An electron in a layer with a Coulomb-like wall potential and an electric field: local-energy bounds

In effective atomic units, H = −½ d²/dz² − 0.5/z − 0.25z acts in the 1D continuum region 0 < z < 4, with ψ = 0 on both walls. The electric force is 0.25, towards the right wall. Bound E, the lowest level, from both sides.

Bounds, including intermediate ones, are rounded outwards (lower ones down, upper ones up). Gaps and shortfalls come from the printed numbers.

The term −0.25z is at least −1. Removing the wall at z = 4 lowers every level, to the Coulomb level n = 1, so E ≥ −0.5²/(2·1²) − 1 = −1.125. A share 0.64 of the kinetic energy holds −0.5/z above its level n = 1, −0.125/0.64. The other 0.36 sees the empty cavity, whose lowest level exceeds 0.3084, so E ≥ 0.36·0.3084 − 0.125/0.64 − 1 ≥ −1.085. The tangent 0.5/z ≤ (1/8)/z² + 1/2 turns the empty cavity's Bessel order 1/2 into 0. That function's first positive zero exceeds 2.404, so E ≥ 2.404²/32 − 1/2 − 1 ≥ −1.320.

Put z = 4x and write ψ = f(x). On 0 < x < 1,
  Hf = [−x f″ − (4 + 32x²)f]/(32x).
The boundary conditions are f(0) = 0 and f(1) = 0. If f > 0 inside, E lies between the extremes of the local energy e = Hf/f (Barta). For e to stay finite, f needs f″(0) = −4f′(0) and f″(1) = 0.

For f = a₀ + a₁x + a₂x² + a₃x³ + a₄x⁴ that means a₀ = 0, 2a₁ + a₂ = 0, a₀ + a₁ + a₂ + a₃ + a₄ = 0 and a₂ + 3a₃ + 6a₄ = 0, so f = 3x − 6x² + 4x³ − x⁴ = x(1 − x)(3 − 3x + x²). Then e = (−25x + 24x² − 8x³)/(24 − 24x + 8x²), which is least at x = 1 and greatest at x = 0, so −1.125 ≤ E ≤ 0.

Degree 5 allows:
  f = x(1 − x)(1 − x + 3x² − 2x³) = x − 2x² + 4x³ − 5x⁴ + 2x⁵,
  f′ = 1 − 4x + 12x² − 20x³ + 10x⁴,
  f″ = −4 + 24x − 60x² + 40x³,
  32x·Hf = −16x² + 12x³ + 44x⁴ − 136x⁵ + 160x⁶ − 64x⁷,
  e = (−4 − x + 10x² − 24x³ + 16x⁴)/(8 − 8x + 24x² − 16x³).
Expand both polynomials in x^j(1 − x)^(4 − j):
j | numerator | denominator | ratio
0 | −4 | 8 | −0.500
1 | −17 | 24 | −0.708
2 | −17 | 48 | −0.354
3 | −23 | 40 | −0.575
4 | −3 | 8 | −0.375
The denominators are positive, so f has no other zero and e is a weighted mean of the ratios. Rows 1 and 2, rounded outwards, prove −0.709 ≤ E ≤ −0.354. Subdivision sharpens that to −0.550 ≤ E ≤ −0.375, with e least near x = 0.17.

Degree 8 does better:
  f = x(1 − x)(10 − 10x + 30x² − 35x³ + 34x⁴ − 30x⁵ + 10x⁶) = 10x − 20x² + 40x³ − 65x⁴ + 69x⁵ − 64x⁶ + 40x⁷ − 10x⁸,
  f′ = 10 − 40x + 120x² − 260x³ + 345x⁴ − 384x⁵ + 280x⁶ − 80x⁷,
  f″ = −40 + 240x − 780x² + 1380x³ − 1920x⁴ + 1680x⁵ − 560x⁶,
  32x·Hf = −160x² + 300x³ − 480x⁴ + 364x⁵ + 656x⁶ − 1808x⁷ + 2088x⁸ − 1280x⁹ + 320x¹⁰,
  e = (−40 + 35x − 85x² + 6x³ + 170x⁴ − 282x⁵ + 240x⁶ − 80x⁷)/(80 − 80x + 240x² − 280x³ + 272x⁴ − 240x⁵ + 80x⁶).
Expand both polynomials in x^j(1 − x)^(7 − j):
j | numerator | denominator | ratio
0 | −40 | 80 | −0.5000
1 | −245 | 480 | −0.5104
2 | −715 | 1440 | −0.4965
3 | −1294 | 2520 | −0.5135
4 | −1356 | 2752 | −0.4927
5 | −901 | 1776 | −0.5073
6 | −285 | 576 | −0.4948
7 | −36 | 72 | −0.5000
Rows 3 and 4 prove −0.5135 ≤ E ≤ −0.4927. Subdivision sharpens that to −0.5042 ≤ E ≤ −0.4987, with e least near x = 0.21.

The next level is Δ ≈ 0.839 higher. Polynomials fitted to flatten e about a numerical solution's energy, checked exactly, give:
degree | lower | upper | gap/Δ | seconds
6 | −0.519 | −0.485 | 0.041 | 0.007
8 | −0.5028 | −0.5015 | 0.0015 | 0.01
10 | −0.50228 | −0.50201 | 3.2e-4 | 0.02
12 | −0.5021476 | −0.5021461 | 1.8e-6 | 0.02
15 | −0.5021468462 | −0.5021468422 | 4.8e-9 | 0.03

At E ≈ −0.5021 the eigenfunction's series begins x − 2x² + 4.01x³ − 6.68x⁴ + 7.76x⁵, and f/10 begins x − 2x² + 4x³ − 6.5x⁴ + 6.9x⁵. The printed f of degree 8 has ⟨z⟩ ≈ 2.055, against 2.053 for the eigenfunction (both uncertified). Its bounds are 0.0066 Δ apart, while its mean energy is only 2.8e-6 Δ above E (from unrounded values). The comparison bounds fall short of the best upper bound by 0.74 Δ (free atom), 0.69 Δ (shared kinetic energy) and 0.97 Δ (inverse-square tangent).

Local-energy bounds on the same level with ∂ψ/∂z = −σψ at z = 4:
σ | lower | upper
0 | −0.85071 | −0.85070
0.2 | −0.78912 | −0.78911
2 | −0.59434 | −0.59433
∞ (ψ = 0) | −0.50215 | −0.50214